Five neutrons in the 0k17/2 shell with a schematic force: bounds on the ground state

Five neutrons occupy one j = 17/2 orbit, a finite basis of 18 states. In MeV,
H = −n₀ + 2 n₂ + n₄ − n₆ − n₁₀ + 2 n₁₆,
where n_J counts the pairs of angular momentum J = 0, 2, …, 16. Bound E, the lowest of the 325 levels with any total spin I.

Bounds are rounded outwards (lower ones down, upper ones up), and the certificate's collected terms down. Gaps and percentages come from the printed numbers.

⟨H⟩ depends only on the mean n_J ≥ 0, so minimizing it under any conditions that every state obeys bounds E from below. There are 5·4/2 = 10 pairs, so E ≥ 10·(−1) = −10. That minimum has n₀ = 10.

The square of the rank-k multipole operator (k = 1, …, 17) can't be negative. Recoupled into pairs, it is G_k = 5 + 2 Σ R_k(J) n_J ≥ 0, with R_k(J) = −18{17/2 17/2 J; 17/2 17/2 k} (a 6j symbol). With v particles unpaired (the seniority), the quasi-spin Casimir gives n₀ = (5 − v)(15 − v)/36. The levels divide into 1 with v = 1, 35 with v = 3 and 289 with v = 5, so n₀ ≤ 14/9.

Of these 18 inequalities the minimum violates ten. Each step imposes the violated one that raises the bound most. Only the closest runners-up are named, and bounds come from the unrounded minima.
1. G₁ = 5 − (646 n₀ + 622 n₂ + 566 n₄ + 478 n₆ + 358 n₈ + 206 n₁₀ + 22 n₁₂ − 194 n₁₄ − 442 n₁₆)/323 is −15 there. Imposing G₁ ≥ 0 gives E ≥ −8.89, at n₁₀ = 711/80 and n₁₄ = 89/80. In its place, G₃ (which was −15) would give no gain, G₅ (which was −15) would give no gain and G₇ (which was −15) would give no gain.
2. G₂ = 5 + (6460 n₀ + 5749 n₂ + 4195 n₄ + 2050 n₆ − 290 n₈ − 2285 n₁₀ − 3251 n₁₂ − 2360 n₁₄ + 1360 n₁₆)/3230 is −2.10 there. Imposing G₂ ≥ 0 gives E ≥ −8.03, at n₀ ≈ 0.783, n₁₀ ≈ 7.24 and n₁₄ ≈ 1.97. In its place, G₁₃ (which was −1.2) would give −8.31 and G₅ (which was −0.62) would give −8.73.
3. G₉ = 5 − (222870 n₀ − 47265 n₂ − 38985 n₄ + 72885 n₆ − 66921 n₈ + 48371 n₁₀ − 43813 n₁₂ + 78416 n₁₄ + 11084 n₁₆)/111435 is −1.1 there. Imposing G₉ ≥ 0 gives E ≥ −7.62, at n₆ ≈ 1.37, n₁₀ ≈ 6.75, n₁₄ ≈ 1.64 and n₁₆ ≈ 0.248. In its place, G₁₃ (which was −1.7) would give −7.90.
Now all 18 hold. For a certificate, subtract the conditions with rounded multipliers, collect terms, and give all 10 pairs the lowest coefficient:
H ≥ H − 0.97 G₁ − 0.72 G₂ − 0.69 G₉
≥ −11.9000 + 0.8800 n₀ + 2.2937 n₂ + 1.5232 n₄ + 0.4298 n₆ + 0.7253 n₈ + 0.4274 n₁₀ + 0.5194 n₁₂ + 0.4290 n₁₄ + 0.4381 n₁₆
≥ −11.9000 + 10·0.4274 ≥ −7.63. The unrounded certificate, which isn't printed, proves the stronger −7.62.
Leaving out one group at a time, the linear program falls to −10.00 without the odd-rank G_k and to −8.31 without the even-rank G_k, and can spare seniority.

Trial states in this sector bound E from above. The one of seniority 1, with n_J ≈ 1.56, 0.28, 0.50, 0.72, 0.94, 1.17, 1.39, 1.61, 1.83, gives E ≤ 1.28. The best vector in 325 determinants (20 ms), with n_J ≈ 0.01, 0.12, 0.39, 1.34, 1.64, 2.41, 1.55, 2.38, 0.17, gives E ≤ −2.79. The best vector's excess of 4.84 MeV over −7.63 comes from the certificate's terms (multiplier times value in the unrounded state), led by 0.69·3.15 for G₉ (45%), 0.72·1.49 for G₂ (22%), 0.2979·1.64 for n₈ (10%), 1.0958·0.388 for n₄ (9%) and 0.97·0.307 for G₁ (6%).

For O of the form a†a†a† (T1) or a†a†a (T2), the three-body terms of O†O + OO† ≥ 0 cancel, which leaves 46 matrix conditions on the n_J, of size ≤ 9. Step 3 violates 17, above all T2 at rank 1/2. That one implies −83 n₀ + 61 n₂ + 37 n₄ − 9 n₆ + 135 n₈ − 19 n₁₀ + 77 n₁₂ − 48 n₁₄ + 14 n₁₆ ≥ 0, where step 3 has −216, and this cut alone gives −6.29. With all 46, a minimum (uncertified) has n_J ≈ 0.00, 0.00, 0.05, 1.46, 1.59, 3.56, 0.61, 2.73, 0.00.
conditions | E ≥ | gap | time
sum rules | −10.00 | 119% | <1 ms
linear program | −7.62 | 80% | 2 ms
+ T1 | −7.62 | 80% | 30 ms
+ T2 | −4.96 | 36% | 80 ms
Gaps to the upper bound are shares of the 6.06 MeV of binding below 3.27, the mean energy of all states. So −4.96 ≤ E ≤ −2.79 MeV, with the lower bound from the T2 row, whose own certificate isn't printed.

Adding ⟨H⟩ ≤ −2.79 and extremizing each n_J encloses its mean in the true lowest state.
J | linear program | + T1, T2
0 | 0.00 to 1.56 | 0.00 to 1.25
2 | 0.00 to 1.51 | 0.00 to 1.03
4 | 0.00 to 2.05 | 0.00 to 1.40
6 | 0.00 to 5.52 | 0.00 to 3.83
8 | 0.00 to 4.42 | 0.00 to 3.86
10 | 0.00 to 7.66 | 0.00 to 5.42
12 | 0.00 to 7.21 | 0.00 to 4.81
14 | 0.00 to 6.04 | 0.00 to 4.85
16 | 0.00 to 2.41 | 0.00 to 2.01